Lowest level of a polyomino of 19 squares with free, attractive and hard walls

A B C · ·
· D E F G
H I J K L
M N O P ·
Q R · S ·

In the union of these 19 unit squares, a particle has the energy ∫|∇ψ|² + ∮αψ², so that ∂ψ/∂n + αψ = 0 on the boundary. Here α = ∞ (hard, ψ = 0) along the left of HMQ; α = −2 along the bottom of QR, the left of S and the right of PS; and α = 0 (free, or Neumann) on every other wall. Bound the lowest eigenvalue λ, in the continuum, and decide its sign. Also bound s = ∫ψ² over the walls with α = −2, for the normalized ground state.

Bounds are rounded outwards (lower ones down, upper ones up). Gaps and the bounds on s come from the printed numbers.

Along a straight run of squares, the energy per unit probability is at least the lowest level of an interval with the same length and end coefficients.

direction | runs | length | α at the ends | level ≥
along x | ABC | 3 | 0, 0 | 0
along x | DEFG | 4 | 0, 0 | 0
along x | HIJKL | 5 | 0, ∞ | 0.09
along x | MNOP | 4 | −2, ∞ | −4.00
along x | QR | 2 | 0, ∞ | 0.61
along x | S | 1 | −2, −2 | −5.76
along y | A | 1 | 0, 0 | 0
along y | BDINR | 5 | −2, 0 | −4.01
along y | CEJO, FKPS | 4 | 0, 0 | 0
along y | GL | 2 | 0, 0 | 0
along y | HMQ | 3 | −2, 0 | −4.01

No square's two runs are cheaper than M's, so slicing gives λ ≥ −8.01.

From above, try a piecewise bilinear ψ with these corner values:

 0  0  0  0  ·  ·
 0  0  0  0  0  0
 0  0  0  0  0  0
 0  0  0  1  3  0
 0  0  0  5 17  ·
 0  0  0 17 20  ·

Summed over A to S, ∫|∇ψ|² = (0 + 0 + 0 + 0 + 0 + 0 + 0 + 0 + 0 + 4 + 34 + 36 + 0 + 0 + 94 + 880 + 0 + 0 + 756)/6 = 902/3 and ∫ψ² = (0 + 0 + 0 + 0 + 0 + 0 + 0 + 0 + 0 + 4 + 52 + 36 + 0 + 0 + 124 + 1936 + 0 + 0 + 8190)/36 = 5171/18. The integral of ψ² is 1777/3 where α = −2. So λ ≤ −15912/5171 ≤ −3.077.

Hersch's method gives each shared edge its own number p, and adds p∫ψ² over that edge to the energy on one side and −p∫ψ² on the other, which changes nothing in total. Each square then separates into intervals with these Robin coefficients at their ends (α at walls), and λ is at least the lowest square's level. The table gives each interval's two coefficients and its ground state, with rounded constants and coordinates measured within the square, and adds up the exact levels, each rounded down.

square | x ends: ground state | y ends: ground state | level ≥
A | (0, −2.1): cosh(2.16x) | (0, 0): 1 | −4.66
B | (2.1, −0.5): sin(0.596x + 0.28) | (−2.2, 0): cosh(2.25(1−y)) | 0.35 − 5.07 = −4.72
C | (0.5, 0): cos(0.653(1−x)) | (−2.2, 0): cosh(2.25(1−y)) | 0.42 − 5.07 = −4.65
D | (0, −2): cosh(2.07x) | (−0.9, 2.2): sinh(0.692(1−y) + 0.33) | −4.27 − 0.48 = −4.75
E | (2, 0): cos(1.08(1−x)) | (−2.4, 2.2): cosh(2.40(1−y) + 1.6) | 1.15 − 5.77 = −4.62
F | (0, −0.1): cosh(0.322x) | (−2.1, 0): cosh(2.16(1−y)) | −0.11 − 4.66 = −4.77
G | (0.1, 0): cos(0.311(1−x)) | (−2.2, 0): cosh(2.25(1−y)) | 0.09 − 5.07 = −4.98
H | (∞, −2.2): sinh(2.14x) | (−0.1, 0): cosh(0.322(1−y)) | −4.58 − 0.11 = −4.69
I | (2.2, −2.1): sinh(2.10x + 1.9) | (−0.7, 0.9): sinh(0.635(1−y) + 0.88) | −4.41 − 0.41 = −4.82
J | (2.1, −2): sinh(2.00x + 1.8) | (−1.1, 2.4): sinh(0.976(1−y) + 0.43) | −4.00 − 0.96 = −4.96
K | (2, 2.4): cos(1.78x − 0.84) | (−2.8, 2.1): cosh(2.80(1−y) + 0.97) | 3.15 − 7.86 = −4.71
L | (−2.4, 0): cosh(2.44(1−x)) | (0, 2.2): cos(1.11y) | −5.94 + 1.22 = −4.72
M | (∞, −2.3): sinh(2.25x) | (0, 0.1): cos(0.311y) | −5.06 + 0.09 = −4.97
N | (2.3, −2.6): cosh(2.60x + 1.4) | (2, 0.7): cos(1.41y − 0.96) | −6.77 + 2.00 = −4.77
O | (2.6, −2.4): sinh(2.40x + 1.6) | (0, 1.1): cos(0.890y) | −5.76 + 0.79 = −4.97
P | (2.4, −2): sinh(1.99x + 1.2) | (−1.1, 2.8): sinh(0.948(1−y) + 0.35) | −3.98 − 0.90 = −4.88
Q | (∞, −1.2): sinh(0.790x) | (−2, 0): cosh(2.07(1−y)) | −0.63 − 4.27 = −4.90
R | (1.2, 0): cos(0.918(1−x)) | (−2, −2): cosh(2.40y − 1.2) | 0.84 − 5.76 = −4.92
S | (−2, −2): cosh(2.40x − 1.2) | (0, 1.1): cos(0.890y) | −5.76 + 0.79 = −4.97

Hence λ ≥ −4.98, set by G. Subdividing tightens this. Each row below uses the optimal p on its grid for the lower bound, and Rayleigh–Ritz with piecewise biquadratic functions for the upper one. The best trial state's kinetic energy is 3.02. Graded parts grow as 1:3:5:… from both ends.

parts per side | numbers p | functions | lower | upper | gap/kinetic energy | time
1 | 26 | 94 | −4.95 | −4.67 | 9.3% | 20 ms
2 equal | 128 | 340 | −4.818 | −4.719 | 3.3% | 30 ms
4 graded | 560 | 1288 | −4.765 | −4.738 | 0.89% | 60 ms
8 graded | 2336 | 5008 | −4.7487 | −4.7419 | 0.23% | 0.3 s
16 graded | 9536 | 19744 | −4.7442 | −4.7424 | 0.060% | 1.0 s

The attraction pulls λ below zero, which the bilinear trial state is the first to prove.

If α = −2 is changed to β, the old ground state shows that the new level is at most −4.7424 + (β + 2)s.

β | lower | upper | hence
−3 | −9.4323 | −9.4283 | s ≤ 4.69
−2.2 | −5.5516 | −5.5483 | s ≤ 4.05
−1.8 | −3.9983 | −3.9954 | s ≥ 3.72
−1 | −1.5436 | −1.5418 | s ≥ 3.19

The best biquadratic trial state has s = 3.88, with 63.1% along the right of PS, 36.9% along the left of S and <0.1% along the bottom of QR.